How much frustration a ferromagnet on a six-coordinated tetragonal net survives, J = (−1, J₂, −1)

Spins 1/2 sit on an infinite six-coordinated tetragonal net. Its 3D cell has eight sites (A1 to A8), and A3(0,0,−1) is A3 shifted by (0,0,−1) cells. Each cell's 24 bonds form three symmetry classes:
class 1, J₁ = −1: A1–A2, A1–A3(0,0,−1), A2–A5(0,0,1), A3–A5(0,0,−1), A4–A6(0,0,1), A4–A7, A6–A8(0,0,1), A7–A8(0,0,−1) (making chains)
class 2, J₂ > 0: A1–A2(0,0,−1), A1–A3, A2–A5, A3–A5, A4–A6, A4–A7(0,0,1), A6–A8, A7–A8 (making chains)
class 3, J₃ = −1: A1–A4, A1–A4(0,0,1), A2–A7(0,−1,1), A2–A7(0,−1,2), A3–A6(1,0,0), A3–A6(1,0,1), A5–A8(1,−1,0), A5–A8(1,−1,1) (making chains)
H = Σ J Sᵢ·Sⱼ counts each bond once, with ħ = 1. Bound J₂*, the largest J₂ at which the fully polarized state is a ground state.

Bounds are rounded outwards (lower ones down, upper ones up), and a tiny safety margin can shift even round values. Gaps and percentages come from the printed bounds.

Let p₁, p₂, p₃ average the singlet projector Π = 1/4 − S·S by class. A cell's energy exceeds the polarized state's by 8p₁ − 8J₂p₂ + 8p₃. Three spins obey aΠ₁₂ + bΠ₂₃ ≥ Π₁₃/(1/a + 1/b) for a, b > 0, like conductances in series. The path A1–A4–A1(0,0,−1)–A2(0,0,−1) spans a class-2 bond. Sharing each ferromagnetic coupling among that path's symmetry copies gives 1 to its one class-1 bond and 1/2 to each of its two class-3 bonds. So J₂* ≥ 1/(1 + 2 × 2) = 1/5.

To test a magnon, tilt the spins by small angles proportional to u = 5, 7, 0, 0, −5, 0, 0, 0 on A1, A2, A3, A4, A5, A6, A7, A8, changing sign with each step along the third axis. A bond's Π is then proportional to (Δu)², and by class Σ(Δu)² is 2 × 2² + 2 × 5² = 58, 2 × 5² + 2 × 12² = 338 and 4 × 5² + 2 × 7² = 198. So J₂* ≤ (58 + 198)/338 = 128/169 < 0.758.

This optimized state lies below the polarized one for J₂ over its entry, by interval arithmetic.
state | J₂* ≤
one magnon, with Bloch phases (135°, −135°, −90°) per cell | 0.267
A search for compact bound states of two, three or four magnons found none that beats one magnon.

Spread the coefficients of 8p₁ − 8J₂p₂ + 8p₃ over a cluster to make an operator W, perhaps with added terms whose weights cancel over equivalent places. If W ≥ 0, then summing its symmetry copies shows that no state lies below the polarized one, so J₂* ≥ J₂. Here are six of 50 clusters tried with tuned weights, each the best trade-off of bound and simplicity in its size range, except V, picked as a weaker contrast:
I, A1 with two of its six neighbours and two further sites: A1, A4, A4(0,0,1), A6(0,0,1), A7(0,0,1)
II, a square with four of its 14 neighbours: A1, A2, A5, A3, A1(0,0,1), A2(0,0,−1), A4(0,0,1), A7(0,−1,1)
III, a square with seven of its 15 neighbours: A1, A2, A1(0,0,1), A4(0,0,1), A3, A5, A2(0,0,−1), A3(0,0,1), A4, A6(0,0,1), A7(0,−1,1)
IV, A1 with its six neighbours and six further sites: A1, A3, A2(0,0,−1), A2, A3(0,0,−1), A4, A4(0,0,1), A1(0,0,1), A1(0,0,−1), A5, A5(0,0,−1), A6(1,0,0), A7(0,−1,1)
V, a square with nine of its 14 neighbours: A1, A2, A5, A2(0,0,−1), A3, A1(0,0,1), A5(0,0,−1), A3(0,0,1), A3(0,0,−1), A1(0,0,−1), A5(0,0,1), A4(0,0,1), A8(1,−1,0)
VI, A1 with its six neighbours and seven further sites: A1, A3, A2(0,0,−1), A5, A5(0,0,−1), A8(1,−1,0), A2, A3(0,0,−1), A4, A4(0,0,1), A1(0,0,1), A1(0,0,−1), A6(1,0,0), A7(0,−1,1)
The table has the best J₂ at which a search by Newton's method certified each, to 0.001, with the number of free weights in brackets.
cluster | sites | equal weights | tuned weights | added pair terms | added four-site terms | gap relative to 0.267 | seconds
I | 5 | 0.199 | none free | none free | none free | 25% | <0.1
II | 8 | 0.111 | 0.209 (4) | 0.209 (6) | 0.213 (26) | 20% | 0.7
III | 11 | 0.075 | 0.215 (14) | 0.219 (34) | not run | 18% | 15
IV | 13 | 0.100 | 0.219 (8) | 0.224 (24) | not run | 16% | 18
V | 13 | 0.047 | 0.199 (8) | 0.221 (24) | not run | 17% | 23
VI | 14 | 0.204 | 0.223 (9) | 0.225 (31) | not run | 16% | 29

At J₂ = 0.22, number the sites of VI from 1 to 14 and share out these weights evenly:
Π, class 1, total 8: 3.4 over 1–7, 1–8; 3.7 over 2–5, 3–4; 0.9 over 2–11, 3–12
Π, class 2, total −1.76: −0.56 over 1–2, 1–3; −0.4 over 2–4, 3–5; −0.4 over 4–7, 5–8; −0.4 over 7–11, 8–12
Π, class 3, total 8: 1.1 over 1–9, 1–10; 1.9 over 2–13, 3–14; 1.9 over 4–6, 5–6; 1.9 over 7–14, 8–13; 1.2 over 9–12, 10–11
Interval Cholesky factorization proves W ≥ 0.0051 outside the polarized multiplet, where it vanishes, so J₂* ≥ 0.22. The table's 0.223 comes from a separate certificate at that J₂, with the weights tuned to seven decimals.

The best lower bound is the table's entry for VI with added pair terms, whose certificate isn't printed. So 0.225 ≤ J₂* ≤ 0.267. Cluster VI closes 37% of the distance from 0.2 to 0.267. No state tried beats the single magnon's 0.267, but the bounds leave room for one.